Certifying the spin gap of an 11-site piece of the triangular lattice in the Hubbard model

The sites, with one orbital each, lie on a triangular grid:

               1
 2   3       4   5
   6   7   8       9
            10  11

The 14 nearest-neighbour bonds are 2–3, 4–5, 6–7–8, 10–11, 1–4, 1–5, 2–6, 3–6, 3–7, 4–8, 5–9, 8–10 and 9–11. The Hamiltonian is H = −t Σ hᵢⱼ + U Σ nᵢ↑nᵢ↓, where hᵢⱼ = Σσ (c†ᵢσ cⱼσ + h.c.) hops along a bond. Here t = −1 and U = 2, so energies are in units of |t|.

For 10 electrons in this finite lattice model, E(S) is the lowest energy with total spin S. Which spin lies lowest, and by how much?

Bounds are rounded outwards (lower ones down, upper ones up). Gaps and ratios come from the rounded numbers.

The one-electron levels are −2.193, −1.688, −1.305, −1 (twice), −0.543, 0.073, 1.138, 1.436, 2.366 and 2.717, so 10 free electrons close a shell below a gap of 0.457. The table has the first four of the six possible spins.

S | multiplets | free electrons | E(S) ≤ (Lanczos vector)
0 | 60,984 | −14.37 | −10.2995
1 | 98,010 | −13.92 | −10.2817
2 | 45,375 | −12.84 | −9.5589
3 | 8,470 | −10.40 | −7.8157

The trial states suggest Δ = E(1) − E(0) ≈ 0.0178, but a positive lower bound on Δ needs a lower bound on E(1) above −10.2995. We minimize ⟨H⟩ over moments for which ⟨A†B⟩ is a positive semidefinite matrix, and verify the dual solution in interval arithmetic. The sector enters as ⟨A†Z⟩ = 0 for Z = Σnᵢ − 10 and the total Sᶻ − S and S⁺, which annihilate a multiplet's top state. Moments are averaged over the symmetry (3↔6). Rung 0 draws A and B from 1, cᵢσ, nᵢ, nᵢ↑nᵢ↓, cᵢ↑cᵢ↓ and the spins Sᵢ, and each later rung adds a family, all together with adjoints, spin-rotated images and i ↔ j.

rung | added | moments | seconds | E(0) ≥ | E(1) ≥ | Δ ≥ | Δ ≤
0 | – | 341 and 625 | 0.2 | −14.0037 | −13.8963 | −3.5968 | 3.7220
1 | nᵢ↓cᵢ↑ on the 11 sites | 478 and 899 | 0.5 | −11.2935 | −11.0150 | −0.7155 | 1.0118
2 | Sᶻᵢcⱼ↑ + S⁻ᵢcⱼ↓ on the 14 bonds | 1083 and 2162 | 4.3 | −10.6625 | −10.5508 | −0.2513 | 0.3808
3 | Sᶻᵢcₖ↑ + S⁻ᵢcₖ↓ on the 13 pairs i, k two bonds apart | 2117 and 4465 | 34 | −10.5481 | −10.4722 | −0.1727 | 0.2664

No rung proves Δ > 0: the last leaves 0.1905 between the bounds on E(1), which is 11 times the expected gap. The differences of each rung's two lower bounds, 0.2785, 0.1117 and 0.0759 from rung 1 on, are only estimates. At rung 2, a rotation-invariant mixture with only ⟨S²⟩ ≥ 2 has 1083 moments and gives E(1) ≥ −10.6626, a loss of 0.1118. Keeping Sᶻ = 1 but dropping the condition on S⁺ gives −10.5508, with no loss at these digits.

Some uncertified moments at rung 3, beside the symmetry-averaged trial states', are:

moment | S = 0, optimum | S = 0, trial | S = 1, optimum | S = 1, trial
⟨Sᶻ₁⟩ | 0.000 | 0.000 | 0.228 | 0.271
⟨Sᶻ₂⟩ | 0.000 | 0.000 | 0.088 | 0.065
⟨Sᶻ₃⟩ | 0.000 | 0.000 | 0.238 | 0.271
⟨Sᶻ₄⟩ | 0.000 | 0.000 | 0.039 | 0.009
⟨Sᶻ₅⟩ | 0.000 | 0.000 | 0.014 | −0.003
⟨Sᶻ₇⟩ | 0.000 | 0.000 | 0.026 | 0.011
⟨Sᶻ₈⟩ | 0.000 | 0.000 | 0.038 | 0.049
⟨Sᶻ₉⟩ | 0.000 | 0.000 | 0.032 | 0.029
⟨h₁₄⟩ | −0.922 | −0.901 | −0.904 | −0.911
⟨h₁₅⟩ | −0.785 | −0.758 | −0.798 | −0.765
⟨h₂₃⟩ | −0.902 | −0.955 | −0.926 | −0.958
⟨h₃₆⟩ | −0.580 | −0.272 | −0.402 | −0.288
⟨h₃₇⟩ | −0.790 | −0.824 | −0.801 | −0.812
⟨h₄₅⟩ | −0.920 | −0.997 | −0.919 | −0.991
⟨h₄₈⟩ | −1.029 | −1.062 | −1.027 | −1.047
⟨h₅₉⟩ | −1.261 | −1.289 | −1.252 | −1.285
electrons per orbital at −1.305 | 1.867 | 1.891 | 1.860 | 1.905
electrons per orbital at −1.000 | 1.532 | 1.465 | 1.454 | 1.465
electrons per orbital at −0.543 | 0.915 | 1.026 | 1.022 | 1.029
electrons per orbital at 0.073 | 0.114 | 0.085 | 0.162 | 0.076

For other values of U the first rungs give these lower bounds on Δ.

U | E(0) ≤ | E(1) ≤ | difference | rung 1 | rung 2
−8 | −44.191 | −39.242 | 4.949 | 2.811 | 3.214
−2 | −20.050 | −19.061 | 0.989 | 0.399 | 0.561
1 | −12.087 | −11.935 | 0.152 | −0.084 | 0.064
4 | −7.974 | −7.902 | 0.072 | −1.528 | −0.588
8 | −5.715 | −5.615 | 0.100 | −2.174 | −0.868
16 | −4.210 | −4.149 | 0.061 | −2.436 | −0.953